Hydrogen in a spherical cavity: Temple and Lehmann bounds

In atomic units, H = −½∇² − 1/r acts in the 3D continuum region r < 3, with ψ = 0 at r = 3. Enclose E, the lowest level with ℓ = 0. Levels are counted within that sector.

Bounds, including intermediate ones, are rounded outwards (lower ones down, upper ones up). Gaps and percentages come from the printed numbers.

If E < ρ ≤ E₂, the second level, then (H − E)(H − ρ) ≥ 0. That gives Temple's E ≥ ⟨H⟩ − variance/(ρ − ⟨H⟩) whenever ⟨H⟩ < ρ. Removing the wall at r = 3 lowers every level, to the Coulomb level n = 2, so E₂ ≥ −1²/(2·2²) = −0.1250. A share 0.48 of the kinetic energy holds −1/r above its level n = 1, −0.5/0.48. The other 0.52 sees the empty cavity, whose second level exceeds 2.193, so E₂ ≥ 0.52·2.193 − 0.5/0.48 ≥ 0.09869. The tangent 1/r ≤ (1/8)/r² + 2 turns the empty cavity's Bessel order 1/2 into 0. That function's second positive zero exceeds 5.52, so E₂ ≥ 5.52²/18 − 2 = −0.3072. Rounding down, take ρ = 0.

Put r = 3x and write the radial function as f(x). On 0 < x < 1,
  Hf = [−x f″ − 2f′ − 6f]/(18x).
The measure is x² dx, and f needs f(1) = 0. The first three basis functions are
  f₁ = 1 − x,  Hf₁ = −(2/9)/x + 1/3
  f₂ = x − x²,  Hf₂ = −(1/9)/x + (1/3)x
  f₃ = x² − x³,  Hf₃ = −1/3 + (1/3)x + (1/3)x²
i, j | ⟨fᵢ, fⱼ⟩ | ⟨fᵢ, Hfⱼ⟩ | ⟨Hfᵢ, Hfⱼ⟩
1, 1 | 1/30 | −1/108 | 1/81
1, 2 | 1/60 | −1/540 | 1/108
2, 2 | 1/105 | 1/540 | 4/405
1, 3 | 1/105 | 0 | 11/1620
2, 3 | 1/168 | 1/420 | 4/405
3, 3 | 1/252 | 1/360 | 23/1890

Alone, f₁ has ⟨H⟩ = −5/18 ≈ −0.278 and variance 0.2932. Subtracting 0.2932/0.278 ≈ 1.055 gives E ≥ −1.34.
The 2×2 secular equation 27ε² − 24ε − 14 = 0 has roots −0.40175 and 1.2907 (rounded up), so E ≤ −0.40175. Lehmann's vector, which maximizes the Temple bound, is near
  f = 3f₁ − 2f₂ = 3 − 5x + 2x²,
  Hf = −(4/9)/x + 1 − (2/3)x,
with ⟨H⟩ = −7/18 ≈ −0.389 and variance 0.1348. Subtracting 0.1348/0.389 ≈ 0.347 gives E ≥ −0.736.
The 3×3 secular equation 54ε³ − 273ε² + 140ε + 112 = 0 has roots −0.42261, 1.1283 and 4.3500 (rounded up), so E ≤ −0.42261. Lehmann's vector is near
  f = 5f₁ − 8f₂ + 4f₃ = 5 − 13x + 12x² − 4x³,
  Hf = −(2/9)/x + 1/3 − (4/3)x + (4/3)x²,
with ⟨H⟩ = −275/654 ≈ −0.42049 and variance 0.02095. Subtracting 0.02095/0.4205 ≈ 0.04982 gives E ≥ −0.4704.

More polynomials close the gap, which is given relative to Δ = E₂ − E ≈ 1.54:
functions | Ritz upper | Temple with Ritz's vector | Lehmann lower | gap/Δ | seconds
1 | −0.2 | −1.4 | −1.4 | 0.78 | 0.001
2 | −0.40 | −0.79 | −0.74 | 0.22 | 0.002
3 | −0.422 | −0.479 | −0.471 | 0.032 | 0.003
4 | −0.4239 | −0.4276 | −0.4263 | 0.0016 | 0.004
6 | −0.4239672 | −0.4239700 | −0.4239686 | 9.1e-7 | 0.006
8 | −0.42396728773 | −0.42396728816 | −0.42396728790 | 1.1e-10 | 0.009

The lower bound that each floor gives, with three functions (the last is min Hψ/ψ for a polynomial with one node):
floor | ρ | Lehmann
free atom | −0.125 | −0.4913
shared kinetic energy | 0.09869 | −0.4608
inverse-square tangent | −0.3072 | −0.6034
local energy | 1.11 | −0.4246
At ρ = 0, raising the lower bound from −0.471 to −0.42396728790 closes 96.0% of the 3-function gap.

Local-energy bounds on the lowest level at four values of ℓ:
ℓ | lower | upper
0 | −0.4240 | −0.4239
1 | 0.4812 | 0.4813
2 | 1.2928 | 1.2929
3 | 2.2036 | 2.2037
So E lies below every level of ℓ = 1, 2 and 3.